Magnetization steps of spins 3/2 on a ring of 13 with third-neighbour bonds

All 13 sites have spin s = 3/2. H = Σ J Sᵢ·Sⱼ over 26 bonds:
J = 1 on the path 1–2–…–13, 1–4, 1–11, 1–13, 2–5, 2–12, 3–6, 3–13, 4–7, 5–8, 6–9, 7–10, 8–11, 9–12, 10–13
Bound the lowest energy E(S) of each total spin. With M the total Sᶻ, which M are provably the ground state's in H − hM?

Bounds on E(S) are rounded outwards (lower ones down, upper ones up), and the largest ε is rounded up. Gaps, steps and percentages come from the printed numbers.

The polarized state has E(39/2) = 26×2.25 = 58.5. A magnon Σ uᵢS⁻ᵢ lowers this by ε if εuᵢ = Σⱼ J sⱼ(uᵢ − uⱼ). Here Σⱼ J sⱼ is 6 on every site, which leads to ε(ε⁶ − 39ε⁵ + (2457/4)ε⁴ − (20007/4)ε³ + (354861/16)ε² − (1620567/32)ε + 2966301/64)² = 0. The largest ε is just under 11.1584 (2-fold). With each spin split into 2s spins 1/2, magnons are bosons whose hard cores and SᶻSᶻ repulsion (J > 0) only raise the energy, so E(39/2 − k) ≥ 58.5 − 11.1584k, and ε is the saturation field.

For S = 17/2, split H − 6M into solvable pieces and their symmetry images, whose minima add up to a lower bound. S(A) sums the spins on the sites A, and a ⊗ b → c gives the sizes of two spins and of their sum. M′ is a piece's own M:
  0.5 S(1,3)·S(4,13) − 1.5M′ is least at 3 ⊗ 3 → 2: 0.5×(−9) − 1.5×2 = −7.5 [13 images]
Bonds in several pieces get their full J: 2×0.5 = 1 on 1–2, 1–4 (and bonds equivalent by symmetry). The pieces' fields total 4×1.5 = 6 on every site. The sum is −13×7.5 = −97.5, so at M = S, E(S) ≥ −97.5 + 6S.

A moment bound minimizes ⟨H⟩ requiring only ⟨O†O⟩ ≥ 0 for spin polynomials O of a given degree (at degree 3, scalars and vectors on connected sites), and that S² acts as S(S+1) in the moments used. From degree 2 it also uses two facts about a sector's lowest state: ⟨[H, Sᵢ·Sⱼ×Sₖ]⟩ = 0, and ⟨[O, [H, O]]⟩ ≥ 0 for O = Σ c Sᵢ·Sⱼ. At S = 17/2 the sizes are 6 (<0.1 s), 153 (0.2 s) and 1379 (5 s) moments. Certified bounds on E(S), with the pieces retuned for each S:
S | multiplets | magnons ≥ | pieces ≥ | degree 1 ≥ | degree 2 ≥ | degree 3 ≥ | trial ≤
37/2 | 12 | 47.341 | 46.500 | 19.391 | 46.986 | 47.338 | 47.342
35/2 | 78 | 36.183 | 34.500 | 8.805 | 36.064 | 36.386 | 36.699
33/2 | 364 | 25.024 | 22.500 | −1.209 | 25.725 | 26.110 | 26.591
31/2 | 1352 | 13.866 | 12.000 | −10.651 | 15.966 | 16.424 | 17.030
29/2 | 4212 | 2.708 | 2.000 | −19.520 | 6.788 | 7.308 | 8.021
27/2 | 11,362 | −8.451 | −8.000 | −27.817 | −1.811 | −1.240 | −0.432
25/2 | 27,092 | −19.609 | −17.000 | −35.542 | −9.827 | −9.215 | −8.326
23/2 | 57,915 | −30.768 | −25.000 | −42.695 | −17.260 | −16.617 | −15.657
21/2 | 112,112 | −41.926 | −33.000 | −49.276 | −24.108 | −23.442 | −22.423
19/2 | 197,912 | −53.084 | −40.500 | −55.284 | −30.369 | −29.686 | −28.623
17/2 | 320,112 | −64.243 | −46.500 | −60.720 | −36.040 | −35.347 | −34.255
15/2 | 475,696 | −75.401 | −52.500 | −65.584 | −41.118 | −40.420 | −39.318
13/2 | 649,936 | −86.560 | −58.500 | −69.876 | −45.592 | −44.903 | −43.814
11/2 | 815,112 | −97.718 | −62.500 | −73.595 | −49.451 | −48.790 | −47.742
9/2 | 933,712 | −108.876 | −66.500 | −76.743 | −52.700 | −52.074 | −51.105
7/2 | 966,602 | −120.035 | −68.250 | −79.318 | −55.341 | −54.747 | −53.905
5/2 | 884,520 | −131.193 | −68.250 | −81.320 | −57.382 | −56.810 | −56.139
3/2 | 679,172 | −142.352 | −68.250 | −82.751 | −58.828 | −58.266 | −57.811
1/2 | 369,512 | −153.510 | −68.250 | −83.609 | −59.671 | −59.072 | −58.919

Relative to the spectrum's width, about 58.5 + 58.919 = 117.419, the worst gaps to the trial energies are 81% for magnons (at S = 1/2), 13% for pieces (at S = 9/2), 24% for degree 1 (at S = 37/2), 1.5% for degree 2 (at S = 15/2) and 0.94% for degree 3 (at S = 15/2).

M = S is lowest wherever its trial energy − hS is below the lower bound − hS′ of every other spin S′. That proves these steps below saturation:
  M = 1/2 between h = 0 and −58.266 + 58.919 = 0.653
  M = 35/2 between h = 36.699 − 26.11 = 10.589 and 47.341 − 36.699 = 10.642
  M = 37/2 between h = 47.342 − 36.386 = 10.956 and 58.5 − 47.342 = 11.158
The widest of these, at 1/39 of the full M, spans 5.9% of the saturation field. The table leaves M = 3/2, 5/2, 7/2, 9/2, 11/2, 13/2, 15/2, 17/2, 19/2, 21/2, 23/2, 25/2, 27/2, 29/2, 31/2 and 33/2 undecided.